Temple's inequality by Wick ordering in two dimensions

(a) A particle in two dimensions has H = −∇² + V with V = x²y²/5 + y⁴/4 + 4x² − xy/10 (ħ²/2m = 1). E₀ is its lowest energy. Enclose E₀ from the mean and variance of H in a Gaussian.
(b) As in (a), with V = x²y²/2 + y⁴/4 + 4x² − xy/10.
(c) As in (a), with V = 2x²y² + y⁴/4 + 4x² − xy/10.

Bounds are rounded outwards (lower ones down, upper ones up), and energy variances are rounded up. Gaps and percentages come from the rounded numbers as printed.

(a) The ground state is unchanged by every reversal of coordinates that keeps V; let E₁ be the next such level. With V₀ = 4x² + y²,
  V − V₀ = (1/4)(y² − 2)² + (1/5)(xy − 1/4)² − 81/80
V₀'s first such excited state is the one that grows as y² times its Gaussian, at 2 + 1 + 2 + 2 = 7, so E₁ ≥ 7 − 81/80 > 59/10 = ρ. If E₁ ≥ ρ, then (H − E₀)(H − ρ) ≥ 0, so a state of mean energy η < ρ and variance σ² gives Temple's bounds η − σ²/(ρ − η) ≤ E₀ ≤ η.

If a Gaussian φ² gives x the variance α, the Wick powers :x²: = x² − α, :x³: = x³ − 3αx and :x⁴: = x⁴ − 6αx² + 3α² are orthogonal, with ⟨(:xⁿ:)²⟩ = n!αⁿ. Mixed powers are their products. In them, the constant term of Hφ/φ is η and the rest gives σ².

Take φ = e^(−x² − y²/2), with variances (1/4, 1/2). Then
  Hφ/φ = x²y²/5 + y⁴/4 − xy/10 − y² + 3
    = (1/5):x²y²: + (1/4):y⁴: + (1/10):x²: − (1/10):xy: − (1/5):y²: + 217/80
  σ² = (1/5)²(1/16) + (1/4)²(3/2) + (1/10)²(1/8) + (1/10)²(1/8) + (1/5)²(1/2) ≤ 0.119
with 79% of that from :y⁴:. So η = 217/80 and E₀ ≥ 217/80 − 0.119/(59/10 − 217/80) = 16051/6000 > 2.675.

So 2.675 ≤ E₀ ≤ 2.713, a gap of 1.4% of the zero-point energy. Numerically (uncertified) E₀ ≈ 2.6957. On the same scale the lower bound misses it by 0.77%, and the upper by 0.64%.

(b) With V₀ = 4x² + y²,
  V − V₀ = (1/4)(y² − 2)² + (1/2)(xy − 1/10)² − 201/200
V₀'s first such excited state is the one that grows as y² times its Gaussian, at 2 + 1 + 2 + 2 = 7, so E₁ ≥ 7 − 201/200 > 59/10 = ρ.

Take φ = e^(−x² − y²/2), with variances (1/4, 1/2). Then
  Hφ/φ = x²y²/2 + y⁴/4 − xy/10 − y² + 3
    = (1/2):x²y²: + (1/4):y⁴: + (1/4):x²: − (1/10):xy: − (1/8):y²: + 11/4
  σ² = (1/2)²(1/16) + (1/4)²(3/2) + (1/4)²(1/8) + (1/10)²(1/8) + (1/8)²(1/2) ≤ 0.127
with 74% of that from :y⁴:. So η = 11/4 and E₀ ≥ 11/4 − 0.127/(59/10 − 11/4) = 17071/6300 > 2.709.

So 2.709 ≤ E₀ ≤ 2.750, a gap of 1.5% of the zero-point energy. Numerically (uncertified) E₀ ≈ 2.7353. On the same scale the lower bound misses it by 0.96%, and the upper by 0.54%.

(c) With V₀ = 4x² + y²,
  V − V₀ = (1/4)(y² − 2)² + 2(xy − 1/40)² − 801/800
V₀'s first such excited state is the one that grows as y² times its Gaussian, at 2 + 1 + 2 + 2 = 7, so E₁ ≥ 7 − 801/800 > 59/10 = ρ.

Take φ = e^(−x² − y²/2), with variances (1/4, 1/2). Then
  Hφ/φ = 2x²y² + y⁴/4 − xy/10 − y² + 3
    = 2:x²y²: + (1/4):y⁴: + :x²: − (1/10):xy: + (1/4):y²: + 47/16
  σ² = 2²(1/16) + (1/4)²(3/2) + (1/8) + (1/10)²(1/8) + (1/4)²(1/2) ≤ 0.502
with 50% of that from :x²y²:. So η = 47/16 and E₀ ≥ 47/16 − 0.502/(59/10 − 47/16) > 2.768.

Take φ = e^(−9x²/8 − 5y²/8), with variances (2/9, 2/5). Then
  Hφ/φ = 2x²y² + y⁴/4 − 17x²/16 − xy/10 − 25y²/16 + 7/2
    = 2:x²y²: + (1/4):y⁴: − (21/80):x²: − (1/10):xy: − (373/720):y²: + 881/300
  σ² = 2²(64/2025) + (1/4)²(384/625) + (21/80)²(8/81) + (1/10)²(4/45) + (373/720)²(8/25) ≤ 0.259
with 49% of that from :x²y²:. So η = 881/300 and E₀ ≥ 881/300 − 0.259/(59/10 − 881/300) > 2.849.

So 2.849 ≤ E₀ ≤ 2.937, a gap of 3.0% of the zero-point energy. Numerically (uncertified) E₀ ≈ 2.9030. On the same scale the lower bounds 2.768 and 2.849 miss it by 4.7% and 1.9%, and the upper bounds 2.938 and 2.937 by 1.2% and 1.2%.